Hydrogen in a spherical cavity with a screening cloud: Temple and Lehmann bounds

In atomic units, H = −½∇² − 1/r + 0.125 − (1/3456)r² acts in the 3D continuum region r < 12, with ψ = 0 at r = 12. The terms after the first two are the potential of a uniform cloud of charge −1 that fills the ball. Enclose E, the lowest level with ℓ = 2. Levels are counted within that sector.

Bounds, including intermediate ones, are rounded outwards (lower ones down, upper ones up). Gaps and percentages come from the printed numbers.

If E < ρ ≤ E₂, the second level, then (H − E)(H − ρ) ≥ 0. That gives Temple's E ≥ ⟨H⟩ − variance/(ρ − ⟨H⟩) whenever ⟨H⟩ < ρ. The terms 0.125 − (1/3456)r² are at least 1/12. Removing the wall at r = 12 lowers every level, to the Coulomb level n = 2 + 2 = 4, so E₂ ≥ −1²/(2·4²) + 1/12 ≥ 0.05208. A share 0.44 of the kinetic energy holds −1/r above its level n = 3, −(1/18)/0.44. The other 0.56 sees the empty cavity, whose second level exceeds 0.2872, so E₂ ≥ 0.56·0.2872 − (1/18)/0.44 + 1/12 ≥ 0.1179. The tangent 1/r ≤ 2/r² + 1/8 turns the empty cavity's Bessel order 5/2 into 3/2. That function's second positive zero exceeds 7.725, so E₂ ≥ 7.725²/288 − 1/8 + 1/12 ≥ 0.1655. Rounding down, take ρ = 0.16.

Put r = 12x and write the radial function as r² f(x). On 0 < x < 1,
  Hf = [−x f″ − 6f′ − (24 − 36x + 12x³)f]/(288x).
The measure is x⁶ dx, and f needs f(1) = 0. The first three basis functions are
  f₁ = 1 − x,  Hf₁ = −(1/16)/x + 5/24 − (1/8)x − (1/24)x² + (1/24)x³
  f₂ = x − x²,  Hf₂ = −(1/48)/x − 5/144 + (5/24)x − (1/8)x² − (1/24)x³ + (1/24)x⁴
  f₃ = x² − x³,  Hf₃ = −7/144 + (5/24)x² − (1/8)x³ − (1/24)x⁴ + (1/24)x⁵
i, j | ⟨fᵢ, fⱼ⟩ | ⟨fᵢ, Hfⱼ⟩ | ⟨Hfᵢ, Hfⱼ⟩
1, 1 | 1/252 | 137/332640 | 15643/207567360
1, 2 | 1/360 | 433/1330560 | 95749/1245404160
2, 2 | 1/495 | 7151/25945920 | 8713/103783680
1, 3 | 1/495 | 647/2471040 | 47923/622702080
2, 3 | 1/660 | 2425/10378368 | 109597/1245404160
3, 3 | 1/858 | 2677/12972960 | ≈9.54452267e-5

Alone, f₁ has ⟨H⟩ = 137/1320 ≈ 0.1038 and variance 0.008220. Subtracting 0.008220/0.0562 ≈ 0.146 gives E ≥ −0.043.
The 2×2 secular equation ε² − 0.391863ε + 0.0253135 ≈ 0 has roots 0.081583 and 0.31029 (rounded up), so E ≤ 0.081583. Lehmann's vector, which maximizes the Temple bound, is near
  f = 4f₁ − 3f₂ = 4 − 7x + 3x²,
  Hf = −(3/16)/x + 15/16 − (9/8)x + (5/24)x² + (7/24)x³ − (1/8)x⁴,
with ⟨H⟩ = 10897/129792 ≈ 0.08396 and variance 6.962e-4. Subtracting 6.962e-4/0.07604 ≈ 0.00916 gives E ≥ 0.07480.
The 3×3 secular equation ε³ − 0.972070ε² + 0.220261ε − 0.0118461 ≈ 0 has roots 0.079225, 0.22334 and 0.66951 (rounded up), so E ≤ 0.079225. Lehmann's vector is near
  f = 9f₁ − 13f₂ + 5f₃ = 9 − 22x + 18x² − 5x³,
  Hf = −(7/24)/x + 25/12 − (23/6)x + (55/24)x² + (7/24)x³ − (3/4)x⁴ + (5/24)x⁵,
with ⟨H⟩ = 9241/116016 ≈ 0.079653 and variance 1.626e-4. Subtracting 1.626e-4/0.08035 ≈ 0.002024 gives E ≥ 0.07762.

More polynomials close the gap, which is given relative to Δ = E₂ − E ≈ 0.141:
functions | Ritz upper | Temple with Ritz's vector | Lehmann lower | gap/Δ | seconds
1 | 0.11 | −0.05 | −0.05 | 1.1 | 0.001
2 | 0.0816 | 0.0635 | 0.0752 | 0.045 | 0.002
3 | 0.0793 | 0.0755 | 0.0777 | 0.011 | 0.003
4 | 0.07899 | 0.07856 | 0.07878 | 0.0015 | 0.005
6 | 0.07896498 | 0.07896420 | 0.07896463 | 2.5e-6 | 0.008
8 | 0.078964961271 | 0.078964961178 | 0.078964961237 | 2.4e-10 | 0.01

The lower bound that each floor gives, with three functions (the last is min Hψ/ψ for a polynomial with one node):
floor | ρ | Lehmann
free atom | 0.05208 | no bound
shared kinetic energy | 0.1179 | 0.07587
inverse-square tangent | 0.1655 | 0.07787
local energy | 0.219 | 0.07883
At ρ = 0.16, raising the lower bound from 0.0777 to 0.078964961237 closes 79% of the 3-function gap.

Local-energy bounds on the lowest level at four values of ℓ:
ℓ | lower | upper
0 | −0.37588 | −0.37587
1 | −0.00602 | −0.00601
2 | 0.07896 | 0.07897
3 | 0.14533 | 0.14534
So E lies above the lowest levels of ℓ = 0 and 1, and below every level of ℓ = 3.